Ground state of a quantum graph with one independent loop and six Dirichlet ends

The wires are BE, FH, HJ, GO of length 1; AB, BC, BD, CJ, EF, FG, FI, CO, EO, GO, HO, JO of length 2. On each, the Hamiltonian is −d²/dx². At an end marked O, ψ = 0. At the vertices A to J, ψ is continuous and its outgoing slopes add up to zero. Bound the lowest level λ₁.

Bounds are rounded outwards (lower ones down, upper ones up), and the tabulated energies are rounded up. Gaps come from the printed bounds.

The total length is 28, and cutting AB, BD or FI would isolate a part from O, so rearrangement onto an interval with one free end gives λ₁ ≥ π²/3136 ≥ 0.00314.

The torsion function w solves −w″ = 1. Its vertex values, named after the vertices, obey Σ(own − neighbour's)/ℓ = Σℓ/2, summed over a vertex's wires, of lengths ℓ:

A − B = 2
−A + 5B − C − D − 2E = 7
−B + 3C − J = 6
−B + D = 2
−2B + 4E − F = 5
−E + 5F − G − 2H − I = 7
−F + 4G = 5
−2F + 5H − 2J = 4
−F + I = 2
−C − 2H + 4J = 5

So (A, B, C, D, E, F, G, H, I, J) = (9876, 8610, 5663, 9876, 6602, 6023, 2297, 4748, 7289, 4581)/633.

wire | ℓ | w, with x from the first end | maximum | ∫w | ∫w²
AB | 2 | 3292/211 − x²/2 | 15.602 at A | 29.87 | 446.83
BC | 2 | 2870/211 − 1681x/1266 − x²/2 | 13.60 at B | 23.21 | 273.12
BD | 2 | 2870/211 + 2x − x²/2 | 15.602 at D | 29.87 | 446.83
BE | 1 | 2870/211 − 3383x/1266 − x²/2 | 13.60 at B | 12.10 | 147.23
CJ | 2 | 5663/633 + 92x/633 − x²/2 | 8.957 at x = 92/633 | 16.85 | 142.49
EF | 2 | 6602/633 + 229x/422 − x²/2 | 10.58 at x = 229/422 | 20.61 | 212.60
FG | 2 | 6023/633 − 410x/211 − x²/2 | 9.515 at F | 13.81 | 101.18
FH | 1 | 6023/633 − 639x/422 − x²/2 | 9.515 at F | 8.59 | 74.15
FI | 2 | 6023/633 + 2x − x²/2 | 11.52 at I | 21.70 | 236.08
HJ | 1 | 4748/633 + 299x/1266 − x²/2 | 7.529 at x = 299/1266 | 7.45 | 55.54
CO | 2 | 5663/633 − 4397x/1266 − x²/2 | 8.946 at C | 9.61 | 59.59
EO | 2 | 6602/633 − 2668x/633 − x²/2 | 10.43 at E | 11.10 | 79.74
GO | 1 | 2297/633 − 3961x/1266 − x²/2 | 3.629 at G | 1.90 | 4.70
GO | 2 | 2297/633 − 1031x/1266 − x²/2 | 3.629 at G | 4.30 | 11.46
HO | 2 | 4748/633 − 1741x/633 − x²/2 | 7.501 at H | 8.17 | 42.78
JO | 2 | 1527/211 − 1105x/422 − x²/2 | 7.237 at J | 7.90 | 40.01

For a positive function, the least value of −w″/w is a lower bound (Barta), so λ₁ ≥ 1/max w ≥ 0.06409. As a trial state, w gives λ₁ ≤ ∫w/∫w² ≈ 227.04/2374.3, at most 0.09563.

Grounding one more vertex (ψ = 0 there) gives a lowest level of at most λ₂. The new torsion function peaks at 10.01 for A, 8.258 for B, 405/38 for C, 10.01 for D, 7.519 for E, 12.14 for F, 15.08 for G, 13.36 for H, 14.32 for I and 13.39 for J. With E grounded it has A = 9256/1231, B = 6794/1231, C = 6841/1231, D = 9256/1231, F = 6665/1231, G = 3205/1231, H = 6188/1231, I = 9127/1231, J = 6343/1231 and peaks at A and at D, so Barta gives λ₂ ≥ 0.132.

With more digits, the energy of w is 227.0403/2374.339 ≈ 0.095623, and its variance is 28/2374.339 − 0.095623² ≈ 0.002649. Temple's bound is 0.095623 − 0.002649/(0.132 − 0.095623), so λ₁ ≥ 0.02280, no better than Barta's 0.06409. Each further step solves −v″ = w and replaces w by v. The table gives its energy and variance, and Temple's bound both with λ₂ ≥ 0.132 and with λ₂ ≥ 0.224, which an exact count of levels proves.

step | upper | variance | lower, with 0.132 | with 0.224 | smaller gap/upper | time so far
1 | 0.095623 | 0.002649 | 0.02280 | 0.07498 | 22% | <1 ms
2 | 0.090943 | 9.40×10⁻⁵ | 0.08865 | 0.09023 | 0.78% | 3 ms
3 | 0.090444 | 1.235×10⁻⁵ | 0.090146 | 0.090351 | 0.10% | 6 ms
4 | 0.0903696 | 1.9×10⁻⁶ | 0.090323 | 0.090355 | 0.016% | 9 ms